The order of the low levels of BHe₂⁷⁺ (isosceles triangle with apex angle 150°, R = 0.8 bohr)

Two electrons move in the continuum around fixed nuclei: He(1) and He(2) are each a distance R from B, at an angle of 150°, where R = 0.8. In atomic units Ĥ = h₁ + h₂ + 1/r₁₂, with h = −∇²/2 − 2/r_He(1) − 5/r_B − 2/r_He(2). Energies omit the nuclear repulsion, 2·10/0.8 + 4/1.5455 ≈ 27.588. The point group is C2v, with He(1) at (0, 0.77, −0.12), B at (0, 0, 0.09) and He(2) at (0, −0.77, −0.12). Levels are numbered 1¹A₁, 2¹A₁, … in each sector. How much of their order can be proved?

Bounds are rounded outwards (lower ones down, upper ones up). Gaps come from the printed numbers.

The states of h below −1.96 are counted by the eigenvalues above 1 of its Birman–Schwinger kernel. Expanding that in 1950 Sturmians, with a bound on the rest, shows that eigenvalue number 31 is at most 0.958, so there are only 30: 13×a₁ + 7×b₂ + 7×b₁ + 3×a₂. Gaussian orbitals |i⟩ approximate those, and 2×b₂ + 6×a₁ + 3×b₁ + a₂ more allow for correlation. Bounds on their residuals prove h ≥ Σ eᵢ|i⟩⟨i| − 1.96(1 − P), where P projects on all 42. These are the main ones used below, with their radius about the centre of charge, their mean inverse distance from each kind of centre (which shows where they sit) and their e:

orbital | √⟨r²⟩ | ⟨1/r_He(1)⟩ | ⟨1/r_B⟩ | e
1a₁ | 0.357 | 1.27 | 4.98 | −17.530
1b₂ | 0.833 | 1.71 | 1.48 | −8.980
2a₁ | 0.915 | 1.53 | 1.65 | −8.002
1b₁ | 0.872 | 1.01 | 1.51 | −6.970
3a₁ | 0.95 | 1.01 | 1.50 | −6.780
4a₁ | 1.2 | 1.06 | 1.03 | −4.968
2b₂ | 1.3 | 0.94 | 0.96 | −4.460
1a₂ | 1.4 | 0.89 | 0.89 | −4.337
3b₂ | 1.7 | 0.80 | 0.83 | −4.047
5a₁ | 1.5 | 0.72 | 0.84 | −3.893
2b₁ | 1.5 | 0.71 | 0.84 | −3.885
6a₁ | 1.8 | 0.69 | 0.83 | −3.750

Without repulsion a configuration has its bare energy, the sum of its e. A state with an electron outside P is only known to lie above −17.530 − 1.96 = −19.490, a ceiling on every bound from these orbitals. Bazley's projection restores part of the repulsion: by Cauchy–Schwarz, 1/r₁₂ is at least the operator that is (Q r₁₂ Q)⁻¹ on a set Q of configurations and 0 elsewhere, so that replacement lowers every level. Here Q holds all 1764 products, and the true Ĥ in the same space gives upper bounds (35 s). Each gap is relative to the level's distance below the one-electron ion at −17.525.

level | leading configuration (uncertified) | its bare energy | lower | upper | gap
1¹A₁ | (1a₁)² 98% | −17.530 − 17.530 = −35.060 | −32.359 | −32.082 | 1.9%
1³B₂ | 1a₁ 1b₂ over 99% | −17.530 − 8.980 = −26.510 | −25.267 | −25.224 | 0.56%
1¹B₂ | 1a₁ 1b₂ 98% | −17.530 − 8.980 = −26.510 | −25.103 | −25.006 | 1.3%
1³A₁ | 1a₁ 2a₁ 99% | −17.530 − 8.002 = −25.532 | −24.370 | −24.342 | 0.41%
2¹A₁ | 1a₁ 2a₁ 97% | −17.530 − 8.002 = −25.532 | −24.130 | −24.024 | 1.6%
1³B₁ | 1a₁ 1b₁ 98% | −17.530 − 6.970 = −24.500 | −23.250 | −23.222 | 0.49%
2³A₁ | 1a₁ 3a₁ 98% | −17.530 − 6.780 = −24.310 | −23.104 | −23.077 | 0.49%
1¹B₁ | 1a₁ 1b₁ 97% | −17.530 − 6.970 = −24.500 | −23.093 | −23.032 | 1.1%
3¹A₁ | 1a₁ 3a₁ 97% | −17.530 − 6.780 = −24.310 | −22.945 | −22.880 | 1.2%
3³A₁ | 1a₁ 4a₁ 98% | −17.530 − 4.968 = −22.498 | −21.580 | −21.555 | 0.62%
4¹A₁ | 1a₁ 4a₁ 97% | −17.530 − 4.968 = −22.498 | −21.561 | −21.524 | 0.93%
2³B₂ | 1a₁ 2b₂ 98% | −17.530 − 4.460 = −21.990 | −21.122 | −21.092 | 0.84%
2¹B₂ | 1a₁ 2b₂ 95% | −17.530 − 4.460 = −21.990 | −21.104 | −21.069 | 0.99%
1³A₂ | 1a₁ 1a₂ 98% | −17.530 − 4.337 = −21.867 | −21.037 | −21.012 | 0.72%
1¹A₂ | 1a₁ 1a₂ 98% | −17.530 − 4.337 = −21.867 | −21.030 | −21.003 | 0.78%
3³B₂ | 1a₁ 3b₂ 97% | −17.530 − 4.047 = −21.577 | −20.877 | −20.833 | 1.3%
3¹B₂ | 1a₁ 3b₂ 93% | −17.530 − 4.047 = −21.577 | −20.840 | −20.764 | 2.3%
4³A₁ | 1a₁ 5a₁ 87% | −17.530 − 3.893 = −21.423 | −20.667 | −20.641 | 0.83%
2³B₁ | 1a₁ 2b₁ 97% | −17.530 − 3.885 = −21.415 | −20.649 | −20.624 | 0.81%
5¹A₁ | 1a₁ 5a₁ 96% | −17.530 − 3.893 = −21.423 | −20.647 | −20.616 | 1.0%
2¹B₁ | 1a₁ 2b₁ 97% | −17.530 − 3.885 = −21.415 | −20.641 | −20.613 | 0.91%
5³A₁ | 1a₁ 6a₁ 86% | −17.530 − 3.750 = −21.280 | −20.605 | −20.581 | 0.79%

The same calculation puts every other level at −20.557 or above, so exactly 11·1 + 11·3 = 44 states lie lower, counting each level's spin and spatial degeneracy. The proved order is 1¹A₁ < 1³B₂ < 1¹B₂ < 1³A₁ < 2¹A₁ < 1³B₁ < {2³A₁, 1¹B₁} < 3¹A₁ < {3³A₁, 4¹A₁} < {2³B₂, 2¹B₂} < {1³A₂, 1¹A₂} < {3³B₂, 3¹B₂} < {4³A₁, 2³B₁, 5¹A₁, 2¹B₁} < 5³A₁, with overlapping enclosures in braces.

Separate Temple–Lehmann bounds with correlated Gaussians narrow 1¹A₁ to [−32.0952926, −32.0952442], 1³B₂ to [−25.2279343, −25.2278652], 1¹B₂ to [−25.0154469, −25.0153818], 2¹A₁ to [−24.0377, −24.0364] and 3¹A₁ to [−22.8915, −22.8880].

Where one configuration makes up at least half of both a triplet and a singlet of the same symmetry, the best of these enclosures test Hund's rule. The means are those of the pure configuration in each spin:

configuration | levels | ⟨r₁₂⟩ | ⟨1/r₁₂⟩ | singlet − triplet | lower level
1a₁ 1b₂ | 1³B₂, 1¹B₂ | 0.889, 0.805 | 1.30, 1.57 | [0.2124183, 0.2125525] | triplet
1a₁ 2a₁ | 1³A₁, 2¹A₁ | 0.952, 0.909 | 1.21, 1.55 | [0.3043, 0.3336] | triplet
1a₁ 1b₁ | 1³B₁, 1¹B₁ | 0.901, 0.829 | 1.32, 1.57 | [0.129, 0.218] | triplet
1a₁ 3a₁ | 2³A₁, 3¹A₁ | 0.937, 0.879 | 1.27, 1.52 | [0.1855, 0.2160] | triplet
1a₁ 4a₁ | 3³A₁, 4¹A₁ | 1.19, 1.19 | 0.970, 1.02 | [−0.006, 0.056] | undecided
1a₁ 2b₂ | 2³B₂, 2¹B₂ | 1.27, 1.26 | 0.929, 0.973 | [−0.012, 0.053] | undecided
1a₁ 1a₂ | 1³A₂, 1¹A₂ | 1.31, 1.31 | 0.882, 0.899 | [−0.018, 0.034] | undecided
1a₁ 3b₂ | 3³B₂, 3¹B₂ | 1.63, 1.61 | 0.767, 0.851 | [−0.007, 0.113] | undecided
1a₁ 5a₁ | 4³A₁, 5¹A₁ | 1.45, 1.45 | 0.816, 0.844 | [−0.006, 0.051] | undecided
1a₁ 2b₁ | 2³B₁, 2¹B₁ | 1.43, 1.43 | 0.820, 0.838 | [−0.017, 0.036] | undecided